Bounds on the magnetization of the Hubbard model on the trellis lattice at n = 9/8

Spin-½ electrons move on an infinite two-dimensional lattice with sites A and B in each cell. Each cell's bonds, with the far end's cell offset in brackets, are of three types:
  α (legs): A–A(1,0), B–B(1,0), with t = 1
  β (rungs): A–B, with t = 1
  γ (between ladders): B–A(0,1), B–A(1,1), with t = 0.5
Each site has five bonds.

  H = −Σ_bonds t T_ij + Σ_sites U d_i,

with T_ij = Σ_σ (c†_iσ c_jσ + h.c.), n_i = n_i↑ + n_i↓ and d_i = n_i↑ n_i↓. Here U = 4. There are n = 9/8 electrons per site, or 9/4 per cell. Let m be twice the total Sᶻ per site, and e(m) the lowest energy per site at that m. How large can m be in a ground state, with and without a field term −b m?

Bounds are rounded outwards (lower ones down, upper ones up), the lines' intercepts down and trial values Φ up; a tiny safety margin can shift even round values. Percentages come from the printed numbers, and the percentage of saturation is rounded up.

Lower bounds come from Anderson's argument. In a symmetry-averaged state equivalent terms have equal means, so one cell of H − μ Σ n_i − 2bSᶻ has the same mean as any cluster operator h with the same total coefficient for each type of term. That mean is at least the lowest level of h over all particle numbers. All sites are equivalent. The coefficients are optimized on the sites A00 B00 B10 A11, and then on B00 A01 A10 B10 A11 B20 A21, there with T_ij and S_i·S_j allowed on further pairs (S_i the spin at i), in 8 s a point. Sites are named by position, so B10 is site B of cell (1,0). Upper bounds are from strips in matrix-product states of bond dimension up to 64. The gap between the two is given relative to the energy 0.802 that the lowest trial state gains over uncorrelated sites, filled at random so as to minimize just the on-site terms. These have energy 0.500.

At m = 1/8, with sites numbered from 1 as listed, the coefficients on four sites, at μ = 3.39 and b = 0.2, round to
  h = −2 T_23 − T_12 − 0.68 T_24 − 0.32 T_34 + 0.83 d_1 + 4.92 d_2 + 2.18 d_3 + 0.07 d_4 − 0.38 n_1 − 4.09 n_2 − 2.19 n_3 − 0.12 n_4 − 0.01 Sᶻ_1 − 0.72 Sᶻ_2 − 0.07 Sᶻ_3.
With 0, 1, 2, … electrons the lowest levels are about 0.00, −5.86, −9.46, −10.018, −10.059, −10.056, −9.94, −8.56, −5.56. The proved minimum gives e ≥ [−10.0590 + 3.39 × 2.25 + 0.2 × 0.25]/2 ≥ −1.191. A separate certificate, not shown, has less rounded coefficients, and its own minimum over all particle numbers gives −1.190.

At m = 5/8, the coefficients on four sites, at μ = 2.26 and b = 2.26, round to
  h = −2 T_23 − T_12 − 0.51 T_24 − 0.49 T_34 + 1.08 d_1 + 4.07 d_2 + 2.34 d_3 + 0.51 d_4 − 0.8 n_1 − 2.39 n_2 − 1.34 n_3 + 0.01 n_4 − 1.19 Sᶻ_1 − 4.19 Sᶻ_2 − 3 Sᶻ_3 − 0.66 Sᶻ_4.
The levels are about 0.00, −6.06, −8.01, −8.92, −9.059, −9.050, −8.25, −6.43, −1.04. The proved minimum gives e ≥ [−9.0588 + 2.26 × 2.25 + 2.26 × 1.25]/2 ≥ −0.575. A separate certificate with less rounded coefficients gives −0.571.

The table's other lower bounds, including all those on 7 sites, come from separate certificates that are not shown. Unless stated otherwise, what follows uses the better lower bound in each row. Full polarization is m = 7/8. Each certificate holds at every m, as a line of slope b below e(m).
m | lower bound, 4 sites | lower bound, 7 sites | upper bound | gap | the better bound's line
0 | −1.202 | −0.792 | −0.298 | 62% | −0.792
1/8 | −1.190 | −0.784 | −0.302 | 60% | −0.802 + 0.143m
3/8 | −0.965 | −0.696 | −0.277 | 52% | −0.957 + 0.694m
5/8 | −0.571 | −0.386 | −0.140 | 31% | −1.252 + 1.385m
7/8 | −0.001 | −0.001 | 0.125 | 16% | –
At full polarization any large enough b will do, so no line is listed.

Without a field, no line may lie above a trial energy at the ground state's m. Here the state with m = 1/8 reaches −0.302, so m ≤ (−0.302 + 1.252)/1.385 ≤ 0.69. That is 79% of saturation at most. By convexity and spin reversal e(0) is the minimum, so full polarization costs at least −0.001 + 0.302 = 0.301 and at most 0.125 + 0.792 = 0.917 per site. To beat the state with m = 5/8, saturation needs b ≥ (−0.001 + 0.140)/0.25 ≥ 0.556.

In a field, m minimizes e − bm. A line a + sm and a trial value Φ of e − bm then require a + (s − b)m ≤ Φ.
  At b = 0.3 the state with m = 3/8 reaches −0.389, so m ≤ (−0.389 + 1.252)/(1.385 − 0.3) ≤ 0.80.
  At b = 1.1 the state with m = 7/8 reaches −0.837, so m ≥ (−0.837 + 0.792)/(0 − 1.1) ≥ 0.04.
  At b = 0.6 or 0.8 the table's lines give no useful limit on m.

Convexity also brackets the field that holds a given m between chords (lower limits under 0.01 are left out):
  m = 1/8: b ≤ (0.125 + 0.784)/0.75 ≤ 1.22
  m = 3/8: b ≤ (0.125 + 0.696)/0.5 ≤ 1.65
  m = 5/8: b ≤ (0.125 + 0.386)/0.25 ≤ 2.05